Two-sided bounds on the detachment energies of SiN⁻

SiN⁻ has a bond of 1.58 Å, with z pointing from Si to N. Ĥ is the Coulomb Hamiltonian of 10 electrons (12 more are frozen) in 8 orbitals: 5σ² 6σ² 7σ² 2π⁴ of Hartree–Fock (RHF) in aug-cc-pVDZ, and the 3 virtual combinations closest to the STO-3G space. Its rounded integrals define a finite-basis problem, not the continuum one. Energies are in eV, with totals counted from E(RHF) = −343.328 Eh. The Fock levels are 5σ −21.09 (75% on N), 6σ −8.10 (52% on Si), 7σ −4.11 (55% on Si), 2π −3.38 (64% on N), 3π 12.37 (64% on Si) and 8σ 22.56 (67% on Si). Percentages are uncertified weights of orbitals on atoms and, below, of vectors in excitations i → a of the RHF determinant (only the largest are listed).

ψ is the lowest of 328 ¹A₁ states (in C₂v). Bound the vertical detachment energies I₁ ≤ I₂ ≤ …, counted within each symmetry, to ²B₂ and ²A₁ states of SiN in the same orbitals, with trial spaces of up to n + 1 holes and n particles (1h, 2h1p, …) and sharp floors under higher levels. Bounds are rounded outwards. Widths are taken from the printed bounds; other table entries, intermediate steps and diagnostics use unrounded values.

As exceptions, the intervals for I + ε and comparisons between bounds come from the printed numbers. In the tables, the Ritz value θ₁ is an upper bound, and so is rounded up.

A converged Temple bound fixes ψ's energy at −2.7123. Counted from there, Ritz values θ_j are upper bounds on I_j. Let W be the Gram matrix of their residuals, with W₁₁ = σ₁². Let β_m be level m + 1, rounded down after an untimed diagonalization and proved by a Cholesky factorization, so that I_(m+1) ≥ β_m. If θ_m < β_m, the eigenvalues of the m×m matrix θ_j δ_jk − W_jk/√((β_m − θ_j)(β_m − θ_k)) are lower bounds on I₁ to I_m (Lehmann; Temple for m = 1).

²B₂ has 588 states, beginning with 91% 2π hole, 87% 2π² → 3π, 76% 7σ² → 3π and 90% 2π² → 3π, and β₁ = 9.59, β₂ = 10.08 and β₃ = 10.55. The bare 2π hole has θ = 3.377 + 2.712, and 25% of its variance is from 2h1p terms; its largest part is 20% 2π³ → 3π². At 4h3p, θ₁ = 3.396, θ₂ = 9.663, W₁₁ = 1.995, W₂₂ = 3.770 and |W₁₂| = 0.5171. Temple gives I₁ ≥ 3.396 − 1.995/(9.59 − 3.396) ≈ 3.07. For m = 2 the diagonal is 3.396 − 1.995/6.684 = 3.10 and 9.663 − 3.770/0.417 = 0.62, and the coupling 0.5171/√(6.684×0.417) = 0.310, so I₁ ≥ 0.57 and I₂ ≥ 3.13.
space | size | ms | θ₁ | σ₁ | I₁ ≥ (m = 1) | I₁ ≥ (m = 2) | I₁ ≥ (m = 3) | I₂ without β₁
1h | 1 | 1 | 6.09 | 9.95 | −22.21 | – | – | –
2h1p | 20 | 2 | 4.95 | 7.29 | −6.51 | – | – | ≤ 11.78
3h2p | 117 | 3 | 3.67 | 4.07 | 0.87 | – | – | ≤ 10.09
4h3p | 320 | 8 | 3.40 | 1.41 | 3.07 | 0.57 | −15.86 | [3.13, 9.67]
5h4p | 506 | 20 | 3.369 | 0.730 | 3.283 | 3.289 | 3.294 | [9.14, 9.61]
6h5p | 578 | 24 | 3.3624 | 0.108 | 3.3604 | 3.3606 | 3.3607 | [9.576, 9.598]
At 4h3p, m = 3 is 58 times looser than Temple.

²A₁ has 616 states, beginning with 86% 7σ hole, 73% 6σ hole, 81% 7σ 2π → 3π and 83% 7σ 2π → 3π, and β₁ = 6.27, β₂ = 9.64 and β₃ = 10.08. The bare 7σ hole has θ = 4.108 + 2.712, and 32% of its variance is from 2h1p terms; its largest part is 32% 7σ 2π² → 3π². At 4h3p, Temple gives I₁ ≥ 3.289 − 2.391²/(6.27 − 3.289) ≈ 1.37.
space | size | ms | θ₁ | σ₁ | I₁ ≥ (m = 1) | I₁ ≥ (m = 2) | I₁ ≥ (m = 3) | I₂ without β₁
1h | 3 | 1 | 6.82 | 11.3 | – | – | – | ≤ 10.82
2h1p | 26 | 1 | 4.99 | 7.46 | −38.46 | −74.05 | – | [−5.78, 8.58]
3h2p | 129 | 2 | 3.61 | 4.65 | −4.52 | −2.98 | – | [1.16, 6.81]
4h3p | 334 | 8 | 3.29 | 2.39 | 1.37 | 1.94 | −3.60 | [4.03, 6.44]
5h4p | 528 | 23 | 3.21 | 0.851 | 2.96 | 3.09 | 3.09 | [6.07, 6.29]
6h5p | 602 | 37 | 3.198 | 0.367 | 3.153 | 3.176 | 3.177 | [6.226, 6.280]
At 6h5p, m = 3 is 2.1 times as tight as Temple. At 4h3p, m = 3 is 3.6 times looser than Temple.

The best bounds, including those from β, compare with Koopmans' theorem (ε is the Fock level, as rounded) as follows, for the distinct tabulated levels enclosed to within 2 eV:
state | largest part | I | width/I | Koopmans' −ε | I + ε
1 ²A₁ | 86% 7σ hole | [3.177, 3.198] | 0.66% | 4.11 | [−0.933, −0.912]
1 ²B₂ | 91% 2π hole | [3.3607, 3.3624] | 0.051% | 3.38 | [−0.0193, −0.0176]
2 ²A₁ | 73% 6σ hole | [6.27, 6.280] | 0.16% | 8.10 | [−1.830, −1.820]
2 ²B₂ | 87% 2π² → 3π | [9.59, 9.598] | 0.083% | – | –

So 1 ²A₁ lies at least 0.1627 eV below 1 ²B₂, against Koopmans' order.